Three-index conditions on a few orbitals: quintet CrCl₂, (10e, 9o)

The model geometry, chosen for the quintet, is linear, with these bond lengths in Å: each Cr–Cl 2.18. H is the Coulomb Hamiltonian of 10 electrons in the 9 natural orbitals of a ⁵Ag CASSCF/cc-pVDZ solution, with 24 inner orbitals (7 ag, 1 b₂g, 1 b₃g, 7 b₁u, 4 b₂u, 4 b₃u) kept full. This finite model is defined by its integrals in double precision, and its lower bounds say nothing about the continuum.

Orbitals (D2h labels; main atomic weights; outer means beyond the valence shells):
1 (b₂g), 2 (b₃g): π(Cr–Cl); Cl 3p 95%
3 (ag): σ(Cr–Cl); Cl 3p 81%, Cr 3d 9%
4 (b₂g), 5 (b₃g): Cr 3dπ
6 (b₁g), 7 (ag): Cr 3dδ
8 (ag): σ*(Cr–Cl); Cr 3d 55%, Cr 4s 13%, non-valence 17%
9 (ag): outer Cr dδ

The determinant Φ with occupations |222111100⟩ and unpaired spins up lies at −1962.5053 hartree. E is H's lowest quintet eigenvalue, in millihartree (mEh) from there, and −E will be called the correlation energy. On which orbitals must T1 and T2′ be imposed to mend the DQG lower bound?

Energy bounds are rounded outwards (lower ones down, upper ones up). The gaps and percentages that follow come from the printed numbers.

⟨H⟩ is linear in the one- and two-electron density matrices (the moments), so its minimum under conditions that every state obeys is a lower bound, here certified in interval arithmetic. The minimizing moments are called the optimum. With annihilators a, occupations n = a†a and their total N, ⟨B†B⟩ ≥ 0 for any linear combination B of monomials aa (D), a†a† (Q) or a†a (G). For aaa (T1) or a†aa (T2), the three-electron terms cancel in ⟨B†B + BB†⟩ ≥ 0. T2′ is ⟨B†B + CC†⟩ ≥ 0, where C is of type a†aa and B adds single annihilators to it. The moments are averaged over the quintet (Ψ's below, too), and obey the sum rules ⟨S²⟩ = 6 and ⟨X(N − 10)⟩ = 0 for X = 1 or a†a.

Full CI (680 ⁵Ag functions) gives a state Ψ with the leading weights |222111100⟩ 0.993, |221111110⟩ 0.0025, |221111011⟩ 0.0015, |220111120⟩ 0.0012, |121211110⟩ 0.00048, |211121110⟩ 0.00048 and occupations 1.999, 1.999, 1.992, 1.001, 1.001, 1.000, 0.998, 0.008, 0.002. Ψ proves E ≤ −8.9956 and is numerically exact, so a lower bound's gap to that is its own slack. DQG gives E ≥ −12.60 in 0.3 s, a gap of 3.6044 mEh, or 40% of the correlation energy.

Restricted to k orbitals, T1 and T2′ are matrices with one row for each operator, or k(2k² − k + 1) spin-adapted rows. The DQG optimum, with (uncertified) occupations 1.998, 1.998, 1.991, 1.000, 1.000, 1.000, 1.000, 0.011, 0.004, violates them by over 10⁻⁵ on 15 of the 36 pairs, 70 of the 84 triples and 125 of the 126 quadruples of orbitals. An eigenvalue is the least value of a condition's mean square over B with coefficients of norm 1. Each line below adds the conditions on one of the most violated sets to DQG, or on all sets of a size at once, as separate matrices.
orbitals | rows | lowest eigenvalue | E ≥ | DQG gap closed
{7,8} | 14 | −0.0013 | −12.53 | 1.9%
{6,9} | 14 | −0.0011 | −12.55 | 1.4%
{3,6,8} | 48 | −0.0038 | −12.04 | 16%
{6,7,9} | 48 | −0.0023 | −12.40 | 5.5%
{7,8,9} | 48 | −0.0017 | −12.41 | 5.3%
{3,6,7,8} | 116 | −0.0042 | −11.82 | 22%
{3,4,6,8} | 116 | −0.0039 | −11.80 | 22%
{3,5,6,8} | 116 | −0.0039 | −11.80 | 22%
{3,6,8,9} | 116 | −0.0038 | −11.96 | 18%
all pairs | 504 | – | −12.32 | 7.8%
all triples | 4032 | – | −11.22 | 38%

Now grow the best of those quadruples, 3 [σ(Cr–Cl)], 4 [Cr 3dπ], 6 [Cr 3dδ] and 8 [σ*(Cr–Cl)], by adding each time the orbital that exposes the lowest eigenvalue. The DQG optimum violates T1 on the set. For B = a₈↑a₄↓a₄↑ (braces are anticommutators), {B†, B} = n₄↑n₄↓n₈↑ + (1−n₄↑)(1−n₄↓)(1−n₈↑) = 1 − n₄↑ − n₄↓ − n₈↑ + n₄↑n₄↓ + n₄↑n₈↑ + n₄↓n₈↑ has the mean 0.0003 in Ψ, but −0.0011 in that optimum.
The DQG optimum violates T2′ on the set. For B = a†₃↓a₄↓a₄↑, {B†, B} = (1−n₃↓)n₄↑n₄↓ + n₃↓(1−n₄↑)(1−n₄↓) = n₃↓ − n₃↓n₄↑ − n₃↓n₄↓ + n₄↑n₄↓ has the mean 0.0003 in Ψ, but −0.0009 in that optimum. With 116 rows on {3,4,6,8} (0.4 s), E ≥ −11.80: 22% of the DQG gap is closed.

Adding orbital 1, 2, 5, 7 or 9 would expose an eigenvalue of −0.00066, −0.00017, −0.0014, −0.0013 or −0.0012, so 5 [Cr 3dπ] is next. The previous optimum violates T1 on the enlarged set. For B = a₈↑a₅↓a₅↑, {B†, B} = n₅↑n₅↓n₈↑ + (1−n₅↑)(1−n₅↓)(1−n₈↑) = 1 − n₅↑ − n₅↓ − n₈↑ + n₅↑n₅↓ + n₅↑n₈↑ + n₅↓n₈↑ has the mean 0.0003 in Ψ, but −0.0007 in that optimum.
The previous optimum violates T2′ on the enlarged set. For B = a†₃↓a₅↓a₅↑, {B†, B} = (1−n₃↓)n₅↑n₅↓ + n₃↓(1−n₅↑)(1−n₅↓) = n₃↓ − n₃↓n₅↑ − n₃↓n₅↓ + n₅↑n₅↓ has the mean 0.0003 in Ψ, but −0.0005 in that optimum. With 230 rows on {3,4,5,6,8} (0.5 s), E ≥ −11.45: 32% of the DQG gap is closed.

Adding orbital 1, 2, 7 or 9 would expose an eigenvalue of −0.00059, −0.00059, −0.00080 or −0.0012, so 9 [outer Cr dδ] is next. The previous optimum violates T1 on the enlarged set. Take B₁ = a₉↑a₈↓a₈↑ and B₂ = a₉↑a₃↓a₃↑.
rounded mean of | Ψ | optimum
{B₁†, B₁} = n₈↑n₈↓n₉↑ + (1−n₈↑)(1−n₈↓)(1−n₉↑) = 1 − n₈↑ − n₈↓ − n₉↑ + n₈↑n₈↓ + n₈↑n₉↑ + n₈↓n₉↑ | 0.99341 | 0.99033
{B₂†, B₂} = n₃↑n₃↓n₉↑ + (1−n₃↑)(1−n₃↓)(1−n₉↑) | 0.00149 | 0.00106
{B₁†, B₂} = [n₉↑ + (1−n₉↑)]a†₈↑a†₈↓a₃↓a₃↑ = a†₈↑a†₈↓a₃↓a₃↑ | −0.03450 | −0.03411
In the last column the cross term's size exceeds the Cauchy–Schwarz limit √(0.99033×0.00106) = 0.03240. For B = B₁ + 25B₂, ⟨B†B + BB†⟩ = 0.99033 + 625×0.00106 − 50×0.03411 = −0.05267, against 0.19966 in Ψ.
The previous optimum violates T2′ on the enlarged set. For B = a†₉↓a₉↑a₆↓, {B†, B} = n₆↓n₉↑(1−n₉↓) + (1−n₆↓)(1−n₉↑)n₉↓ = n₉↓ + n₆↓n₉↑ − n₆↓n₉↓ − n₉↑n₉↓ has the mean 0.0007 in Ψ, but −0.0004 in that optimum. With 402 rows on {3,4,5,6,8,9} (0.7 s), E ≥ −11.26: 37% of the DQG gap is closed.

Adding orbital 1, 2 or 7 would expose an eigenvalue of −0.00068, −0.00068 or −0.0020, so 7 [Cr 3dδ] is next. With 644 rows on {3,4,5,6,7,8,9} (1.2 s), E ≥ −10.307: 64% of the DQG gap is closed.

Adding orbital 1 or 2 would expose an eigenvalue of −0.00092 or −0.00092, so 1 [π(Cr–Cl)] is next. With 968 rows on {1,3,4,5,6,7,8,9} (3.0 s), E ≥ −9.849: 76% of the DQG gap is closed.

Orbital 2 [π(Cr–Cl)] comes last. With 1,386 rows on {1,2,3,4,5,6,7,8,9} (6.3 s), E ≥ −9.0906: 97% of the DQG gap is closed, and 0.0950 mEh (1.1% of the correlation energy) is left.

So 7 of the 9 orbitals, with 46% of the rows, bring 65% of what all 9 gain.